One electron on the bare nuclei of C₅H₄FN (SMILES Fc1ccccn1)

The 11 nuclei of C₅H₄FN are fixed by this idealized Z-matrix, in bohr and degrees:
F1
C2 F1 2.55
C3 C2 2.6 F1 118
C4 C3 2.65 C2 118 F1 180
C5 C4 2.65 C3 119 C2 0
C6 C5 2.6 C4 118 C3 0
N7 C6 2.55 C5 124 C4 0
H8 C3 2.05 C2 120 F1 0
H9 C4 2.05 C3 120 C2 180
H10 C5 2.05 C4 121 C3 180
H11 C6 2.05 C5 121 C4 180
One nonrelativistic electron in ℝ³ has H = −½Δ − Σ Zᵢ/rᵢ in atomic units. We enclose the deepest levels of this ion, C₅H₄FN⁴⁹⁺.

Bounds are rounded outwards (lower ones down, upper ones up). Percentages come from the printed numbers.

Near a nucleus Z, the other 10 attract by Φ + U₁ + U₂ + …, where the multipole Uₗ has the angular mean square (Mₗrˡ)²/(2l+1), so M₁ is the field. Its 1s level should be near e = −Z²/2 − Φ. Distances are shown rounded, but all sums use them unrounded.
F1: Φ = 6/2.55 + 6/4.41 + 6/6.82 + 6/7.71 + 6/6.66 + 7/4.36 + 1/4.85 + 1/8.49 + 1/9.75 + 1/8.25 ≈ 8.423, so e ≈ −48.923. The fields, 0.92 from C2, 0.37 from N7, 0.31 from C3, 0.14 from C6 and 6 more, combine to M₁ = 1.91; M₂ = 0.505 and M₃ = 0.158.
C2: Φ = 9/2.55 + 6/2.6 + 6/4.50 + 6/5.16 + 6/4.34 + 7/2.54 + 1/4.04 + 1/6.37 + 1/7.20 + 1/6.15 ≈ 13.176, so e ≈ −31.176. The fields, 1.4 from F1, 1.1 from N7, 0.89 from C3, 0.32 from C6 and 6 more, combine to M₁ = 0.376; M₂ = 0.784 and M₃ = 0.399.
C3: Φ = 9/4.41 + 6/2.6 + 6/2.65 + 6/4.57 + 6/5.16 + 7/4.54 + 1/2.05 + 1/4.08 + 1/6.44 + 1/7.20 ≈ 11.656, so e ≈ −29.656. The fields, 0.89 from C2, 0.85 from C4, 0.46 from F1, 0.34 from N7 and 6 more, combine to M₁ = 1.55; M₂ = 0.571 and M₃ = 0.249.
C4: Φ = 9/6.82 + 2×6/4.50 + 2×6/2.65 + 7/5.27 + 1/4.12 + 1/2.05 + 1/4.10 + 1/6.39 ≈ 10.973, so e ≈ −28.973. The fields, 0.85 from C3, 0.85 from C5, 0.30 from C2, 0.30 from C6 and 6 more, combine to M₁ = 1.58; M₂ = 0.509 and M₃ = 0.241.
C5: Φ = 9/7.71 + 6/5.16 + 6/4.57 + 6/2.65 + 6/2.6 + 7/4.55 + 1/6.45 + 1/4.10 + 1/2.05 + 1/4.06 ≈ 10.890, so e ≈ −28.890. The fields, 0.89 from C6, 0.85 from C4, 0.34 from N7, 0.29 from C3 and 6 more, combine to M₁ = 1.61; M₂ = 0.514 and M₃ = 0.247.
C6: Φ = 9/6.66 + 6/4.34 + 6/5.16 + 6/4.50 + 6/2.6 + 7/2.55 + 1/7.20 + 1/6.38 + 1/4.06 + 1/2.05 ≈ 11.313, so e ≈ −29.313. The fields, 1.1 from N7, 0.89 from C5, 0.32 from C2, 0.30 from C4 and 6 more, combine to M₁ = 1.65; M₂ = 0.591 and M₃ = 0.285.
N7: Φ = 9/4.36 + 6/2.54 + 6/4.54 + 6/5.27 + 6/4.55 + 6/2.55 + 1/6.37 + 1/7.32 + 1/6.39 + 1/3.89 ≈ 11.260, so e ≈ −35.760. The fields, 0.93 from C2, 0.92 from C6, 0.47 from F1, 0.29 from C3 and 6 more, combine to M₁ = 1.80; M₂ = 0.596 and M₃ = 0.248.

Cutting space into disjoint balls and their exterior, with Neumann conditions, lowers every level. For a nucleus alone in a ball of radius d, the slopes of hydrogen's regular s and p solutions at Zd give floors, in units of Z²: F (d = 1.1) has its first two levels above −0.501×81 and −0.142×81; N (d = 0.8) has its first two levels above −0.503×49 and −0.181×49; C (d = 0.8) has its first two levels above −0.509×36 and −0.193×36; H (d = 0.6) has no level under −2.557. In C2's ball the others attract by at most Σ Z/(distance − 0.8) ≈ 9/1.75 + 6/1.8 + 6/3.70 + 6/4.36 + 6/3.54 + 7/1.74 + 1/3.24 + 1/5.57 + 1/6.40 + 1/5.35, which rounds up to 18.1. The exterior's potential is harmonic, so it is lowest on some ball's surface. For each ball, here are that attraction, the floors under its first two levels, and the floor under the potential on its surface.
ball | others | first | second | surface
F1 | 11.8 | −52.4 | −23.4 | −20.0
C2 | 18.1 | −36.5 | −25.1 | −25.6
C3 | 15.4 | −33.8 | −22.4 | −22.9
C4, C5 | 14.4 | −32.8 | −21.4 | −21.9
C6 | 15.1 | −33.5 | −22.1 | −22.6
N7 | 14.8 | −39.5 | −23.7 | −23.6
H8 (the worst H) | 13.4 | −16.0 | – | −15.1
So at most 7 levels lie under ρ = −25.6, set by C2's surface, and the ground energy is at least −52.4, against −1250 for the united atom.

With that count, Temple's lower bound lies about σ²/(−25.6 − e) under the energy of a trial function with variance σ². A plain 1s has σ² ≈ M₁²/Z² + 9M₂²/2Z⁴ + 45M₃²/Z⁶. The factor 1 + Σ Uₗ(1/(lZ²) + r/((l+1)Z)), over l ≤ L, cancels those multipoles and gains about 9M₁²/4Z⁴ + 15M₂²/2Z⁶ + 525M₃²/8Z⁸.
F1: σ² ≈ 1.91²/81 + 0.505²/1458 + 0.158²/11810 ≈ 0.045, and with every remainder bounded it is at most 0.046, costing 0.046/23.3 = 0.0020. Polarizing gains 0.0013 + 3.6×10⁻⁶ + 3.8×10⁻⁸, and leaves σ² ≤ 0.00025, 1.6×10⁻⁵, 1.2×10⁻⁵ for L = 1, 2, 3.
C2: σ² ≈ 0.376²/36 + 0.784²/288 + 0.399²/1037 ≈ 0.0062, and with every remainder bounded it is at most 0.0064, costing 0.0064/5.58 = 0.0011. Polarizing gains 0.00025 + 9.9×10⁻⁵ + 6.2×10⁻⁶, and leaves σ² ≤ 0.0025, 0.00020, 1.8×10⁻⁵ for L = 1, 2, 3.
C3: σ² ≈ 1.55²/36 + 0.571²/288 + 0.249²/1037 ≈ 0.068, and with every remainder bounded it is at most 0.068, costing 0.068/4.06 = 0.017. Polarizing gains 0.0042 + 5.2×10⁻⁵ + 2.4×10⁻⁶, and leaves σ² ≤ 0.0016, 0.00025, 0.00016 for L = 1, 2, 3.
C4: σ² ≈ 1.58²/36 + 0.509²/288 + 0.241²/1037 ≈ 0.070, and with every remainder bounded it is at most 0.071, costing 0.071/3.37 = 0.021. Polarizing gains 0.0043 + 4.2×10⁻⁵ + 2.3×10⁻⁶, and leaves σ² ≤ 0.0014, 0.00024, 0.00017 for L = 1, 2, 3.
C5: σ² ≈ 1.61²/36 + 0.514²/288 + 0.247²/1037 ≈ 0.073, and with every remainder bounded it is at most 0.074, costing 0.074/3.29 = 0.022. Polarizing gains 0.0045 + 4.2×10⁻⁵ + 2.4×10⁻⁶, and leaves σ² ≤ 0.0014, 0.00026, 0.00018 for L = 1, 2, 3.
C6: σ² ≈ 1.65²/36 + 0.591²/288 + 0.285²/1037 ≈ 0.077, and with every remainder bounded it is at most 0.078, costing 0.078/3.71 = 0.021. Polarizing gains 0.0047 + 5.6×10⁻⁵ + 3.2×10⁻⁶, and leaves σ² ≤ 0.0018, 0.00032, 0.00021 for L = 1, 2, 3.
N7: σ² ≈ 1.80²/49 + 0.596²/534 + 0.248²/2614 ≈ 0.067, and with every remainder bounded it is at most 0.067, costing 0.067/10.2 = 0.0066. Polarizing gains 0.0030 + 2.3×10⁻⁵ + 7.0×10⁻⁷, and leaves σ² ≤ 0.00080, 0.00011, 7.2×10⁻⁵ for L = 1, 2, 3.

Lehmann's method treats the 7 functions together: if (H−λ)(H−ρ) is negative on the span of m of them, m levels lie between λ and ρ. Terms between sites are bounded by Cauchy–Schwarz. This and Ritz's upper bounds take 1.0 s of interval arithmetic. The table has each level's enclosure without polarization, its widths before rounding as L grows, and the best enclosure.
level | near | L=0 | widths at L=1, 2, 3 | best | width/Φ
1 | F1 | [−48.9255, −48.9234] | 1×10⁻⁵, 6×10⁻⁷, 4×10⁻⁷ | [−48.9247575, −48.9247569] | 7×10⁻⁶%
2 | N7 | [−35.7671, −35.7604] | 8×10⁻⁵, 9×10⁻⁶, 6×10⁻⁶ | [−35.763507, −35.763499] | 7×10⁻⁵%
3 | C2 | [−31.1771, −31.1758] | 0.0004, 4×10⁻⁵, 4×10⁻⁶ | [−31.176254, −31.176249] | 4×10⁻⁵%
4 | C3 | [−29.673, −29.656] | 0.0004, 6×10⁻⁵, 4×10⁻⁵ | [−29.66027, −29.66023] | 0.0003%
5 | C6 | [−29.334, −29.312] | 0.0005, 8×10⁻⁵, 5×10⁻⁵ | [−29.31778, −29.31772] | 0.0005%
6 | C4 | [−28.994, −28.972] | 0.0004, 8×10⁻⁵, 6×10⁻⁵ | [−28.97712, −28.97705] | 0.0006%
7 | C5 | [−28.913, −28.890] | 0.0004, 8×10⁻⁵, 6×10⁻⁵ | [−28.89466, −28.89458] | 0.0007%

The C levels spread over at least 2.28, from C2 up to C5. To more digits C6's e is in [−29.3129198, −29.3129197], so level 5 lies between 0.00480 and 0.00487 below it. The balls' −52.4 was 7.1% too low.